A correlation in the four-state Potts antiferromagnet on the honeycomb lattice

The infinite honeycomb lattice has sites A and B in each cell (x,y). The bonds are A–B, A–B(−1,0), A–B(0,−1) and their translates, where a bare letter means cell 0. Each site has one of the colours a, b, c, d, and δᵢⱼ is 1 for equal colours and 0 otherwise. The Boltzmann weight has a factor (1/3)^δᵢⱼ for each bond. Bound ⟨δᵢⱼ⟩ on sites A and B, averaged over the lattice's symmetries, in any periodic Gibbs state.

Bounds are rounded outwards (lower ones down, upper ones up), and the gaps between them come from the printed numbers.

Averaging over lattice symmetries and permuting the colours keeps a state Gibbs. In a Gibbs state any finite set of free sites has Boltzmann probabilities given its boundary (the Dobrushin–Lanford–Ruelle equations), but the boundary's distribution is unknown. So any quantity's average lies between its least and greatest conditional mean, and terms that average to zero by symmetry may be added to it first. The tables give these conditional means, with one boundary state for each distinct row of means, and in each ⟨X⟩ is the wanted average.

Let site 0 = A be free, with the boundary 1 = B, 2 = B(−1,0), 3 = B(0,−1). Take X = (δ₀₁ + δ₀₂ + δ₀₃)/3.
boundary | odds a:b:c:d | X
aaa | 1:27:27:27 | 1/82
aab | 1:3:9:9 | 5/66
abc | 1:1:1:3 | 1/6
X is least at aaa, so ⟨X⟩ ≥ 1/82. X is greatest at abc, so ⟨X⟩ ≤ 1/6.

Let sites 0 = B(−1,0) and 1 = A be free, with the boundary 2 = A(−1,0), 3 = A(−1,1), 4 = B, 5 = B(0,−1). Take X = δ₀₁ and Y = (δ₀₂ + δ₀₃ + δ₁₄ + δ₁₅)/4. By symmetry ⟨X⟩ = ⟨Y⟩.
boundary | X | Y | X − (1/5)(X − Y)
aaaa | 61/466 | 41/932 | 0.114
aaab | 2/17 | 3/34 | 0.112
aabb | 15/166 | 11/332 | 0.079
aabc | 1/12 | 7/96 | 0.081
abab | 5/38 | 11/76 | 0.134
abac | 1/10 | 1/8 | 0.105
abcd | 1/14 | 3/28 | 11/140
X − (1/5)(X − Y) is least at abcd, so ⟨X⟩ ≥ 11/140. X is greatest at abab, so ⟨X⟩ ≤ 5/38.

Let sites 0 = B(0,−1), 1 = A(1,−1) and 2 = A be free, with the boundary 3 = A(0,−1), 4 = B(1,−1), 5 = B(1,−2), 6 = B, 7 = B(−1,0). Take X = (δ₀₁ + δ₀₂)/2 and Y = δ₀₃. By symmetry ⟨X⟩ = ⟨Y⟩.
boundary | X | Y | X + (44/45)(X − Y) | X + (2/5)(X − Y)
aaaaa | 0.118 | 0.146 | 0.091 | 0.107
aaaab | 0.115 | 41/302 | 0.095 | 0.107
aaabb | 0.108 | 41/362 | 0.103 | 0.106
aaabc | 61/573 | 41/382 | 0.106 | 0.106
aabab | 103/970 | 121/970 | 0.088 | 0.099
aabac | 109/958 | 121/958 | 0.102 | 521/4790
aabbb | 57/583 | 11/106 | 0.092 | 0.095
aabbc | 33/334 | 33/334 | 0.099 | 0.099
aabcc | 61/575 | 0.1052 | 0.107 | 0.106
aabcd | 7/66 | 1/10 | 0.112 | 0.108
abbbb | 0.086926 | 0.085978 | 0.08785 | 0.087
abbbc | 53/605 | 9/110 | 0.093 | 0.090
abbcc | 19/198 | 11/126 | 0.104 | 0.099
abbcd | 19/199 | 33/398 | 0.108 | 0.101
abcbc | 29/350 | 27/350 | 0.088 | 0.085
abcbd | 31/346 | 27/346 | 0.101 | 0.094
X + (44/45)(X − Y) is least at abbbb, so ⟨X⟩ ≥ 0.0878. X + (2/5)(X − Y) is greatest at aabac, so ⟨X⟩ ≤ 521/4790.

Using every such identity gives a linear program for the boundary states' probabilities. Each row below adds one set of free sites, which replaces any that it contains. Gaps are relative to |⟨δᵢⱼ⟩ − 1/4|, the distance from random states, which is 0.152 at the last row's midpoint.
region added | unknowns | ⟨δᵢⱼ⟩ ≥ | ⟨δᵢⱼ⟩ ≤ | gap | time
each single site | 3 | 0.012 | 0.167 | 102% | <0.01 s
B(−1,0), A | 9 | 0.078 | 0.132 | 36% | <0.01 s
B(0,−1), A(1,−1), A | 31 | 0.088 | 0.106 | 12% | 0.05 s
A, B, A(1,0), A(0,1) | 47 | 0.088 | 0.104 | 11% | 0.1 s
B(0,−1), A(1,−1), A, B, A(1,0) | 154 | 0.0936 | 0.1022 | 5.7% | 4 s

In row 3, the range is [0.082, 0.119] from one region and its own symmetries alone, the same with identities between single sites and [0.088, 0.107] with those between pairs. The largest shifts, in total variation, that each neighbour alone can cause in a site's distribution sum to as much as 3×1/3 = 1.00, so Dobrushin's criterion does not apply. With the weight (1/3)^(δᵢⱼ) changed to w^(δᵢⱼ), row 3 gives [0.027, 0.048] at w = 1/8, [0.048, 0.071] at w = 1/5, [0.136, 0.146] at w = 1/2 and [0.179, 0.183] at w = 2/3.